Barta's bound for the XY model on a 16-site fragment of the simple cubic lattice

For 16 spins 1/2, H = Σ (SᵢˣSⱼˣ + SᵢʸSⱼʸ) over 24 bonds: 1–3, 1–7, 2–3, 2–9, 3–4, 3–5, 3–10, 4–11, 5–13, 6–7, 6–9, 7–8, 7–10, 7–14, 8–11, 9–10, 9–12, 9–15, 10–11, 10–13, 10–16, 12–13, 14–16, 15–16. Bound the lowest energy E with total Sᶻ = 0, and the step from E to the lowest energy with Sᶻ = 1.

Bounds are rounded outwards (lower ones down, upper ones up) unless marked “about”. Errors and the step's range come from the printed bounds.

Rotating the sublattice {3,7,9,11,13,16} by π about z (Marshall) makes every exchange element −1/2, so E ≥ min Hψ/ψ for any ψ > 0 on the 12,870 configurations with 8 spins down. If a counts antiparallel bonds, ψ = 1 has Hψ/ψ = −0.5a. As a is at most 20 and averages 24×2×8×8/(16×15) = 64/5, −10 ≤ E ≤ −6.400.

Take ψ = tᵃ with t = 1.13. Exchanging an antiparallel bond's spins adds −½t^(the change in a) to the diagonal energy. The worst configuration at each a:
a | configurations | down spins of the worst | Hψ/ψ
20 | 72 | {1,4,5,8,10,12,14,15} | −½(2t⁻¹ + 12t⁻³ + t⁻⁵ + 5t⁻⁷) ≥ −6.378
19 | 66 | {1,4,5,8,9,10,12,14} | −½(3t + 2t⁻¹ + 10t⁻³ + 4t⁻⁵) ≥ −7.131
18 | 54 | {3,5,6,10,11,12,14,15} | −½(3t + 6t⁻¹ + 9t⁻³) ≥ −7.469
17 | 498 | {3,5,7,10,11,12,14,15} | −½(3t + 12t⁻¹ + 2t⁻³) ≥ −7.698
16 | 744 | {1,3,5,6,11,12,14,15} | −½(t³ + 4t + 10t⁻¹ + t⁻³) ≥ −7.753
15 | 1272 | {2,5,7,9,10,11,12,14} | −½(t³ + 7t + 6t⁻¹ + t⁻³) ≥ −7.678
14 | 2100 | {1,2,7,9,10,11,13,14} | −½(2t³ + 8t + 4t⁻¹) ≥ −7.733
13 | 2064 | {2,3,5,6,9,10,11,14} | −½(3t³ + 7t + 3t⁻¹) ≥ −7.447
12 | 2328 | {2,6,7,9,10,11,13,14} | −½(t⁵ + 4t³ + 5t + 2t⁻¹) ≥ −7.517
11 | 1818 | {2,3,4,9,10,11,12,14} | −½(6t³ + 4t + t⁻¹) ≥ −7.032
10 | 990 | {2,6…11,13} | −½(2t⁵ + 5t³ + 2t + t⁻¹) ≥ −7.023
9 | 702 | {1,2,3,4,6,7,9,10} | −½(t⁵ + 6t³ + 2t) ≥ −6.380
8 | 102 | {6…13} | −½(t⁷ + t⁵ + 6t³) ≥ −6.427
7 | 60 | {1,3…8,11} | −½(t⁵ + 6t³) ≥ −5.250
So E ≥ −7.753. Raising t worsens the row a = 14, and lowering it a = 16. Numerically, those values of a hold 20% and 15% of the true state's weight.

For comparison, a star of d bonds with Sᶻ = m has its lowest level at −Δ/4 − ½√((d+1)²/4 + (Δ² − 1)m²) if |m| ≤ (d − 1)/2, where Δ = 0 is the zz coupling. Its polarized states, at Δd/4, lie higher. H is the sum of the stars of 3 and 5 bonds around {3,7,9,11,13,16}, with the minima −4/4 and −6/4, so E ≥ −3×1 − 3×1.5 = −7.5.

The eigenvector certifies −6.86179 ≤ E ≤ −6.86178. Barta's and Rayleigh's bounds, each optimized, with parameters counted after symmetry and errors relative to that upper end:
  tᵃ (1 parameter): −7.751 (13%) and −6.751 (1.6%)
  a factor per bond (5 parameters, 0.1 s): −7.416 (8.1%) and −6.815 (0.68%)
  + pairs at distance 2 (15 parameters, 0.2 s): −7.049 (2.7%) and −6.8569 (0.071%)
  + all pairs (21 parameters, 0.2 s): −6.982 (1.8%) and −6.8601 (0.024%)
Rayleigh's best t is about 1.142, and at its unrounded value Barta's bound is about −7.81.

With 7 spins down, such functions give [−6.931, −6.7673]. So by them alone the step lies between −6.931 + 6.8601 = −0.0709 and −6.7673 + 6.982 = 0.2147, which doesn't even show its sign. That sector's eigenvector certifies [−6.77069, −6.77068], and the two eigenvectors narrow the difference to [0.09109, 0.09111].